Blume–Capel model on the triangular lattice, with J₁, J₂, J₄, h and D

The infinite triangular lattice consists of the integer points (x, y), with metric R² = x² + xy + y². Each site has a spin S = 0 or ±1, and H = Σ J SᵢSⱼ + Σ D Sᵢ² − Σ h Sᵢ, counting each pair once, with couplings labelled by symmetry class.

class | R² | example | pairs per site
1 | 1 | (0,0) to (1,0) | 3
2 | 3 | (0,0) to (1,1) | 3
4 | 7 | (0,0) to (2,1) | 6

Bound the ground-state energy per site, E₀, for (J₁, J₂, J₄, h, D) = (8, −3, 1, 1, 13), (3, 1, −1, 19, 6) and (10, 4, −4, 31, 3).

With spatial averages M = ⟨S⟩, Q = ⟨S²⟩ and C = ⟨SᵢSⱼ⟩, the energy per site is E = 3J₁C₁ + 3J₂C₂ + 6J₄C₄ − hM + DQ. An inequality that holds in every state of a small cluster can be averaged over all the cluster's symmetry images. That makes it a linear constraint on these moments in any configuration, periodic or not. Below, a, b, c, … are the values on a cluster's sites, in order, and brackets give the classes of their pairs. Each step adds a constraint that the last optimum violates, and minimizes E again. The steps were picked from a wider search, with the final certificate known.

For (8, −3, 1, 1, 13), E = −M + 13Q + 24C₁ − 9C₂ + 6C₄. Term by term, E ≥ −40 at the moments (M, Q, C₁, C₂, C₄) = (1, 0, −1, 1, −1).
On the site a (0,0), the integer N = a has ⟨N⟩ = M and ⟨N²⟩ = Q, so N(N−1) ≥ 0 gives L₁ = −M + Q ≥ 0. It was −1 at the last optimum; now linear programming gives E ≥ −39 at (0, 0, −1, 1, −1).
On (0,0), (1,1) [in class 2], (a−b)(a−b−1) ≥ 0 gives L₂ = Q − C₂ ≥ 0. It was −1; now E ≥ −30 at (0, 0, −1, 0, −1).
On (0,0), (2,1) [in class 4], (a+b)(a+b+1) ≥ 0 gives L₃ = M + Q + C₄ ≥ 0. It was −1; now E ≥ −57/2 at (1/2, 1/2, −1, 1/2, −1).
On (0,0), (1,0) [in class 1], (a+b)(a+b−1) ≥ 0 gives L₄ = −M + Q + C₁ ≥ 0. It was −1; now E ≥ −26 at (0, 1, −1, 1, −1).
On the equilateral triangle a (0,0), b (1,0), c (0,1) [all pairs in class 1], (a+b+c)(a+b+c−1) ≥ 0 gives L₅ = −M + Q + 2C₁ ≥ 0. It was −1; now E ≥ −19 at (−1, 1, −1, 1, 0).
On the sites of L₅, ab + ac + bc ≥ −1 in all 3³ states, so L₆ = 1 + 3C₁ ≥ 0. It was −2; now E ≥ −65/6 at (1/6, 5/6, −1/3, 5/6, −1).
On (3,0), (0,1), (1,3) [all pairs in class 4], (a+b+c)(a+b+c−1) ≥ 0 gives L₇ = −M + Q + 2C₄ ≥ 0. It was −4/3; now E ≥ −47/6 at (−1/6, 1/2, −1/3, 1/2, −1/3).
On the sites of L₇, (a+b+c)(a+b+c+1) ≥ 0 gives L₈ = M + Q + 2C₄ ≥ 0. It was −1/3; now E ≥ −22/3 at (0, 2/3, −1/3, 2/3, −1/3).
The certificate is E + 22/3 = 9L₂ + L₅ + (22/3)L₆ + (3/2)L₇ + (3/2)L₈, in which no term is negative. From above, a search of periodic cells suggests S = −1 where x − y ≡ 0 mod 3; S = +1 for 1; otherwise S = 0 (3-site √3×√3 cell). Per cell SᵢSⱼ sums to −3 over 9, 6 over 9 and −6 over 18 pairs, which matches the optimum, so E₀ = −22/3.
Relative to the ordering energy (a uniformly random configuration’s energy minus this one’s), 26/3 + 22/3 = 16, the gap went 204%, 198%, 142%, 132%, 117%, 73%, 22%, 3.1%, 0, and dropping one constraint reopens it to 31% (L₂), 2.1% (L₅), 73% (L₆), 6.3% (L₇) or 3.1% (L₈). For general couplings the multipliers are −3J₂ on L₂, 3J₂ − 3J₄ + D on L₅, (3J₁ − 6J₂ + 6J₄ − 2D)/3 on L₆, (6J₄ + h − 3J₂ − D)/2 on L₇ and (3J₂ − h + D)/2 on L₈. Varying h alone, the proof holds for −2 ≤ h ≤ 4. Above 4 the structure is beaten by S = −1 where x − y ≡ 0 mod 3; otherwise S = +1 (3-site √3×√3 cell), with moments (1/3, 1, −1/3, 1, −1/3).

For (3, 1, −1, 19, 6), E = −19M + 6Q + 9C₁ + 3C₂ − 6C₄. With L₁ to L₈, E ≥ −22 at (1, 1, 0, −1, 1).
On the sites of L₄, (a+b−1)(a+b−2) ≥ 0 gives L₉ = 1 − 3M + Q + C₁ ≥ 0. It was −1; now E ≥ −81/5 at (3/5, 1, −1/5, −1, 1).
On the sites of L₂, (a+b)(a+b−1) ≥ 0 gives L₁₀ = −M + Q + C₂ ≥ 0. It was −3/5; now E ≥ −72/5 at (3/5, 1, −1/5, −2/5, 1).
On the sites of L₄, −a − b + ab ≥ −1 in all 3² states, so L₁₁ = 1 − 2M + C₁ ≥ 0. It was −2/5; now E ≥ −25/2 at (1/2, 1/2, 0, 0, 1).
On (0,0), (2,1), (1,2) [bc in class 1; ab, ac in 4], (b+c−a)(b+c−a−1) ≥ 0 gives L₁₂ = −M + 3Q + 2C₁ − 4C₄ ≥ 0. It was −3; now E ≥ −10 at (1, 1, 1, 0, 1).
On the sites of L₂, −a − b + ab ≥ −1 in all 3² states, so L₁₃ = 1 − 2M + C₂ ≥ 0. It was −1; now E ≥ −8 at (1/2, 1/2, 0, 0, 1/4).
On a (1,−1), b (2,−1), c (0,0), d (1,0), e (2,0), f (0,1), g (1,1), k (2,1), l (0,2), m (1,2), add these lines, whose means follow the arrows:
  −6(b + c + k + l) − 8(a + m) − 11(d + g) − 13(e + f) → −88M
  2(a² + b² + c² + k² + l² + m²) + d² + e² + f² + g² → 16Q
  2(ab + ac + ad + bd + be + cd + cf + de + df + dg + eg + ek + fg + fl + gk + gl + gm + km + lm) → 38C₁
  2(ae + af + bc + ef + em + fm + kl) → 14C₂
  −2(ak + al + bl + bm + ck + cm) → −12C₄
Over 3¹⁰ states the least sum is −34, so L₁₄ = 17 − 44M + 8Q + 19C₁ + 7C₂ − 6C₄ ≥ 0. It was −5/2; now E ≥ −51/7 at (6/7, 6/7, 5/7, 5/7, 11/14).
The certificate is E + 51/7 = (1/2)L₁ + (10/7)L₁₁ + (15/14)L₁₂ + L₁₃ + (2/7)L₁₄. Take S = 0 where 2x − y ≡ 0 mod 7; otherwise S = +1 (7-site √7×√7 cell). Per cell SᵢSⱼ sums to 15 over 21, 15 over 21 and 33 over 42 pairs, which matches the optimum, so E₀ = −51/7.
Relative to the ordering energy, 4 + 51/7 = 79/7, the gap went 130%, 79%, 63%, 46%, 24%, 6.3%, 0, and dropping one constraint reopens it to 0.42% (L₁₁), 24% (L₁₂), 2.3% (L₁₃) or 6.3% (L₁₄). Dropping just L₁ costs nothing. The simpler choice of S = +1 everywhere has moments (1, 1, 1, 1, 1), so the certificate's nonzero term is L₁₄ = 1, and it lies (2/7)·1 = 2/7 above the lower bound.

For (10, 4, −4, 31, 3), E = −31M + 3Q + 30C₁ + 12C₂ − 24C₄. With L₁ to L₁₄, E ≥ −5692/171 at (49/171, 1, −1/3, −73/171, 175/342).
On the sites of L₁₂, −ab − ac + bc ≥ −1 in all 3³ states, so L₁₅ = 1 + C₁ − 2C₄ ≥ 0. It was −61/171; now E ≥ −322/11 at (7/22, 65/66, −1/3, −4/11, 1/3).
On a (2,−1), b (0,0), c (1,0), d (2,0), e (0,1), f (1,1), g (2,1), k (0,2), l (1,2), add:
  −6(c + d + e + g + k + l) − 12f → −48M
  4f² → 4Q
  5(gl + kl) + 4(cf + df + ef + fg + fk + fl) + 2(cd + ce + dg + ek) → 42C₁
  5gk + 3ab + 2(cg + ck + de + dl + el) → 18C₂
  −3(ak + al + bg + bl) → −12C₄
  2(cl + dk + eg) − 3(ag + bk) → 0, in a further class 3, with R² = 4
Over 3⁹ states the least sum is −20, so L₁₆ = 10 − 24M + 2Q + 21C₁ + 9C₂ − 6C₄ ≥ 0. It was −262/33; now E ≥ −6623/305 at (349/610, 523/610, 63/305, 44/305, 184/305).
On the sites of L₁₆, add:
  −8(c + d + e + f + g + k + l) → −56M
  5(gl + kl) + 2(cd + ce + cf + df + dg + ef + ek + fg + fk + fl) → 30C₁
  5gk + 3ab + 2(cg + ck + de + dl + el) → 18C₂
  −3(ak + al + bg + bl) → −12C₄
  2(cl + dk + eg) − 3(ag + bk) → 0, in class 3
Over 3⁹ states the least sum is −28, so L₁₇ = 14 − 28M + 15C₁ + 9C₂ − 6C₄ ≥ 0. It was −379/305; now E ≥ −626/29 at (11/29, 23/29, 13/87, −7/29, 50/87).
On a cluster of 9 sites, optimized weights (not listed), checked on all 3⁹ states, give L₁₈ = 25 − 78M + 16Q + 52C₁ + 31C₂ − 22C₄ ≥ 0. It was −370/87; now E ≥ −146/7 at (3/7, 1, 1/21, 1/21, 11/21).
The certificate is E + 146/7 = (219/28)L₁₅ + (39/112)L₁₆ + (1/16)L₁₇ + (15/56)L₁₈ + (111/56)(1 − Q). Take S = −1 where 2x − y ≡ 0, 1 mod 7; otherwise S = +1 (7-site √7×√7 cell). Per cell SᵢSⱼ sums to 1 over 21, 1 over 21 and 22 over 42 pairs, which matches the optimum, so E₀ = −146/7.
Relative to the ordering energy, 2 + 146/7 = 160/7, the gap went 54%, 37%, 3.8%, 3.2%, 0, and dropping one constraint reopens it to 19% (L₁₅), 3.2% (L₁₆), 0.16% (L₁₇) or 3.2% (L₁₈). The simpler choice of S = −1 where x − y ≡ 0 mod 4; otherwise S = +1 (4-site cell) has moments (1/2, 1, 0, 1/3, 1/3), so the certificate's nonzero terms are L₁₅ = 1/3, L₁₆ = 1, L₁₇ = 1 and L₁₈ = 5, and it lies (219/28)·(1/3) + (39/112)·1 + (1/16)·1 + (15/56)·5 = 61/14 above the lower bound.

The searches whose results were kept took 3 s.